An electron in a hard sphere with a field gradient and a magnetic field

In atomic units and without spin, H = ½(p + A)² − 5(2z² − x² − y²), with A = 5(−y, x, 0), in the continuum ball r < 1, with ψ = 0 at its wall. Enclose E, the lowest level with L_z = 0 and even parity in z. Levels are counted within that sector.

Bounds are rounded outwards (lower ones and floors down, upper ones up). Gaps come from the printed numbers.

Split off U = −5(2z² − x² − y²) + 12.5(x² + y²), which is at least −10 in the ball. The rest, including 5L_z, separates, and local energies bound its first levels:
level | orbital | at least | with U = −10
1 | 1s | 4.93 | −5.07
2 | 3d | 16.60 | 6.60
3 | 2s | 19.73 | 9.73
4 | 5g | 33.47 | 23.47

Try f = (1 − r)Y(0, 0), where Y(ℓ, m) are normalized spherical harmonics with Condon–Shortley signs.
  (2z² − x² − y²)Y(0, 0) = r²[(2√5/5)Y(2, 0)], and ⟨r²⟩ = 2/7.
  (x² + y²)Y(0, 0) = r²[(2/3)Y(0, 0) − (2√5/15)Y(2, 0)], and ⟨r²⟩ = 2/7.
With ⟨½p²⟩ = 5, E ≤ 5 + 50/21 ≤ 7.39, and the variance is 16.79. Temple's bound E ≥ ⟨H⟩ − variance/(ρ − ⟨H⟩) needs a floor ρ under level 2 but above ⟨H⟩, and 6.60 is too low.

To raise it, replace U by sU − 10(1 − s), so that every level rises with s. A floor ρ for one level then stays valid at larger s. There, each negative root of (H − ρ)v = μ(H − ρ)²v in a basis gives a floor ρ + 1/μ for one of the levels below (Lehmann). With 56 polynomials, and each s chosen beforehand from their Ritz values:
s | floor used | new floors, from level 1 | seconds, given the matrices
0.95 | 23.47 for level 4 | 6.01, 16.19, 22.71 | 0.003
1 | 22.71 for level 3 | 6.55, 16.66 | 0.003
With ρ = 16.66 as the floor for level 2, the single function f gives about 7.381 − 16.79/9.279, so E ≥ 5.5. Three orthogonal functions, each normalized, do better:
function | row of H | row of H² | coefficient
(1 − r)Y(0, 0) | 7.381, −2.829, 0 | 71.270, −84.352, −30.525 | 15
r²(1 − r)Y(2, 0) | −2.829, 19.576, 7.084 | −84.352, 555.663, 888.207 | 4
r²(1 − r)(r − 7/10)Y(2, 0) | 0, 7.084, 49.587 | −30.525, 888.207, 4194.756 | −1
That mixture has ⟨H⟩ ≈ 1627.376/242 ≈ 6.725, ⟨H²⟩ ≈ 12808.968/242 ≈ 52.930 and variance 7.70, so 5.94 ≤ E ≤ 6.73.

Lehmann's lower bound is Temple's for the best mixture. Here it and Ritz's upper bound use polynomials in r, x, y and z that vanish at the wall, and Δ ≈ 10.1 is the distance to level 2.
degree | functions | Lehmann from 6.60 | Lehmann from 16.66 | Ritz | gap/Δ | seconds, given the matrices
1 | 1 | no bound | 5.5 | 7.4 | 0.19 | 0.003
2 | 2 | no bound | 5.7 | 7.3 | 0.16 | 0.003
3 | 4 | no bound | 6.38 | 6.66 | 0.028 | 0.003
4 | 6 | −35 | 6.552 | 6.582 | 0.0030 | 0.004
5 | 9 | −4 | 6.5551 | 6.5632 | 8.0e-4 | 0.005
7 | 16 | 6.35 | 6.55890 | 6.55911 | 2.1e-5 | 0.005
9 | 25 | 6.5573 | 6.5590344 | 6.5590409 | 6.4e-7 | 0.004

The best function has ⟨2z² − x² − y²⟩ ≈ 0.144 (f has 0) and ⟨x² + y²⟩ ≈ 0.133 (f has 0.190), and its largest weights are 0.9469 on Y(0, 0), 0.0523 on Y(2, 0), 7.2e-4 on Y(4, 0) and 4.2e-6 on Y(6, 0) (uncertified).

Scaling the applied fields:
factor | steps in s | level 2's floor before | after | lower | upper
0.1 | 0 | 15.60 | 15.60 | 4.9560 | 4.9561
0.3 | 1 | 13.60 | 16.39 | 5.1181 | 5.1182
0.7 | 1 | 9.60 | 16.45 | 5.8228 | 5.8229
1 | 2 | 6.60 | 16.66 | 6.5590 | 6.5591
1.3 | 2 | 3.60 | 16.99 | 7.3640 | 7.3641